A particle on a graph of six sites and nine bonds with two leads

A particle hops with amplitude −1 along the bonds 1–2, 2–3, 2–4, 2–5, 3–4, 3–5, 4–5, 4–6, 5–6, and along semi-infinite chains: two at site 6. The graph's sites have energies ε, and the chains' sites 0. Is the bottom of the spectrum, E₀, a bound state below the band edge −2?
  (a) ε = (0, 0, 0, 0, 0, 0)
  (b) ε = (3, 0, 2, 1, 3, 2)
  (c) ε = (2, 1, 2, 1, 1, 0)
  (d) ε = (0, 1, −1, 0, 1, 0)

Bounds are rounded outwards (lower ones down, upper ones up). Percentages come from the rounded numbers as printed.

(a) No hopping is positive, so for any positive ψ, H minus the ratios Hψ/ψ is a sum of squares. The least ratio is therefore a lower bound, even if ψ is not normalizable. Let ψ change by a factor x with each step out along a chain, where the ratio is then −x − 1/x. With x = 1/3 and ψ = (5, 17, 16, 19, 19, 14), Hψ on the graph is
  −17, −5 − 16 − 19 − 19 = −59, −17 − 19 − 19 = −55, −17 − 16 − 19 − 14 = −66, −17 − 16 − 19 − 14 = −66, −19 − 19 − 28/3 = −142/3
The least ratio is −66/19 there and −10/3 outside, so E₀ ≥ −66/19 ≥ −3.4737.

For an upper bound, take x = 1/3 and ψ = (2, 6, 6, 7, 7, 5). A chain at site i has the amplitudes ψᵢx, ψᵢx², …, which add ψᵢ²x²/(1 − x²) to the squared norm and −2ψᵢ²x/(1 − x²) to the energy. Over the chains Σψᵢ² = 50, so ⟨H⟩ = [−2(12 + 36 + 42 + 42 + 42 + 42 + 49 + 35 + 35) − 50·(3/4)]/[199 + 50·(1/8)] = −2830/821 ≤ −3.4470. As that is below −2, the particle binds.

Hence −3.4737 ≤ E₀ ≤ −3.4470, a gap of 1.8% of the trial state's binding energy (3.447 − 2 = 1.447). Numerically (uncertified) E₀ ≈ −3.4502, so the lower bound has 88% of the slack.

(b) With x = 2/3 and ψ = (5, 26, 15, 22, 15, 13), Hψ is
  15 − 26 = −11, −5 − 15 − 22 − 15 = −57, 30 − 26 − 22 − 15 = −33, 22 − 26 − 15 − 15 − 13 = −47, 45 − 26 − 15 − 22 − 13 = −31, 26 − 22 − 15 − 52/3 = −85/3
The least ratio is −11/5 there and −13/6 outside, so E₀ ≥ −11/5 = −2.2.

For an upper bound, take x = 2/3 and ψ = (2, 9, 5, 7, 5, 4). Over the chains Σψᵢ² = 32, so ⟨H⟩ = [−2(18 + 45 + 63 + 45 + 35 + 25 + 35 + 28 + 20) + 12 + 50 + 49 + 75 + 32 − 32·(12/5)]/[200 + 32·(4/5)] = −1217/564 ≤ −2.1578. As that is below −2, the particle binds.

Hence −2.2 ≤ E₀ ≤ −2.1578, a gap of 27% of the trial state's binding energy (2.1578 − 2 = 0.1578). Numerically E₀ ≈ −2.1625, so the lower bound has 89% of the slack.

(c) With x = 1/2 and ψ = (4, 14, 11, 18, 18, 22), Hψ is
  8 − 14 = −6, 14 − 4 − 11 − 18 − 18 = −37, 22 − 14 − 18 − 18 = −28, 18 − 14 − 11 − 18 − 22 = −47, 18 − 14 − 11 − 18 − 22 = −47, −18 − 18 − 22 = −58
The least ratio is −37/14 there and −5/2 outside, so E₀ ≥ −37/14 ≥ −2.6429.

For an upper bound, take x = 1/2 and ψ = (1, 4, 3, 5, 5, 6). Over the chains Σψᵢ² = 72, so ⟨H⟩ = [−2(4 + 12 + 20 + 20 + 15 + 15 + 25 + 30 + 30) + 2 + 16 + 18 + 25 + 25 − 72·(4/3)]/[112 + 72·(1/3)] = −44/17 ≤ −2.5882. As that is below −2, the particle binds.

Hence −2.6429 ≤ E₀ ≤ −2.5882, a gap of 9.3% of the trial state's binding energy (2.5882 − 2 = 0.5882). Numerically E₀ ≈ −2.5906, so the lower bound has 96% of the slack.

(d) With x = 1/3 and ψ = (5, 16, 24, 22, 18, 15), Hψ is
  −16, 16 − 5 − 24 − 22 − 18 = −53, −24 − 16 − 22 − 18 = −80, −16 − 24 − 18 − 15 = −73, 18 − 16 − 24 − 22 − 15 = −59, −22 − 18 − 10 = −50
The least ratio is −10/3 there and −10/3 outside, so E₀ ≥ −10/3 ≥ −3.3334.

For an upper bound, take x = 1/3 and ψ = (2, 6, 9, 8, 7, 6). Over the chains Σψᵢ² = 72, so ⟨H⟩ = [−2(12 + 54 + 48 + 42 + 72 + 63 + 56 + 48 + 42) + 36 − 81 + 49 − 72·(3/4)]/[270 + 72·(1/8)] = −308/93 ≤ −3.3118. As that is below −2, the particle binds.

Hence −3.3334 ≤ E₀ ≤ −3.3118, a gap of 1.6% of the trial state's binding energy (3.3118 − 2 = 1.3118). Numerically E₀ ≈ −3.3160, so the lower bound has 81% of the slack.